Self-gravitating matter in 2D: 22 fermions with 8, 7 and 7 in three internal states

In the 2D continuum, with ħ = G = m = 1, 22 fermions with 8, 7 and 7 in three internal states have H = Σ pᵢ²/2 − Σ 1/rᵢⱼ, with 231 pairs. Bound the lowest energy E at zero total momentum.

Final and intermediate bounds are rounded outwards (lower ones down, upper ones up). Gaps come from the printed bounds.

1. Pairs. Since Σ pᵢ² = Σ (pᵢ − pⱼ)²/22, H is 1/11 of a sum over pairs of −∇² − 11/r, whose lowest even and odd levels are −121 and −121/9. Ignoring the Pauli principle, E ≥ −21·121 = −2541.
The swaps of internal states sum to at least the total content (column − row) of the Young diagram with rows 8, 7, 7, which is 28 + 14 + 7 = 49. So on average at least 140 pairs are odd in space, and E ≥ −(1/11)(91·121 + 140·(121/9)) = −10549/9 ≥ −1172.2.

2. Each particle as a nucleus. Following Lévy-Leblond, H = Σᵢ Σⱼ (pⱼ²/42 − 1/(2rᵢⱼ)) over j ≠ i. For each i the other 21 are independent fermions with levels −21/(8n²), where n = 1/2, 3/2, 5/2, … has 1, 3, 5, … orbitals.
For 22 choices of i they fill the shells as 3, 9, 9, and Σ 1/n² = 3/(1/4) + 9/(9/4) + 9/(25/4) = 17.44.
So E ≥ −(21/8)·(22·17.44) ≥ −1007.2.

3. A determinant. Fill the unit oscillator's orbitals, labelled by right and left circular quanta: (0,0) (1,0) (0,1) (2,0) (1,1) (0,2) (2,1) (1,2) for one internal state; (0,0) (1,0) (0,1) (2,0) (1,1) (0,2) (2,1) for two internal states. The pair distribution follows from the form factors ⟨a|e^(ik·r)|b⟩, quoted without e^(−x/2), where x = k²/2. Each mode contributes the Laguerre polynomial Lₙ(y) on the diagonal, and the squared modulus (m!/n!)y^(n−m)[Lₘ^(n−m)(y)]² between m < n quanta, with y = x/2.
The diagonal form factors sum to 22 − 18x + 4x² − x³/4, whose square is 484 − 792x + 500x² − 155x³ + 25x⁴ − 2x⁵ + x⁶/16.
Exchange removes the sum of all squared moduli, 8 + 11x²/2 − 2x³ + 29x⁴/32 − 5x⁵/32 + x⁶/64 (one internal state) and 7 + 15x²/4 − x³/2 + 13x⁴/64 − x⁵/64 + x⁶/256 (each of two internal states).
Halving the rest, Σ⟨e^(ik·rᵢⱼ)⟩ = (231 − 396x + 487x²/2 − 76x³ + 379x⁴/32 − 29x⁵/32 + 5x⁶/256)e^(−x). By Fourier transformation, xʲe^(−x) adds to ⟨rˢ⟩ the Gaussian's value times (−s/2)(1 − s/2)…(j − 1 − s/2).
In Σ⟨1/rᵢⱼ⟩ the powers of x count as 1, 1/2, 3/4, 15/8, … times √(π/2), which gives (231 − 198 + 1461/8 − 285/2 + 39795/512 − 27405/1024 + 51975/16384)·√(π/2) ≥ 159.49.
No particle can lose a quantum, so the centre of mass is in its ground state, and the relative motion has the oscillator energy 36 + 21 = 57, half of it kinetic.
The best dilation gives E ≤ −159.49²/114 ≤ −223.1. Jensen's inequality with Σ⟨rᵢⱼ²⟩ = 1254 would have given only −231³/(1254·114) ≤ −86.2.

Result: −1007.2 ≤ E ≤ −223.1. Relative to the trial state's total binding, 223.1, the gaps are 1039% (pairs), 425% (even and odd pairs) and 351% (Lévy-Leblond). As bosons in one Gaussian, the 22 would reach −(231·√(π/2))²/42 ≤ −1995.6, so the Pauli principle costs at least 988.4.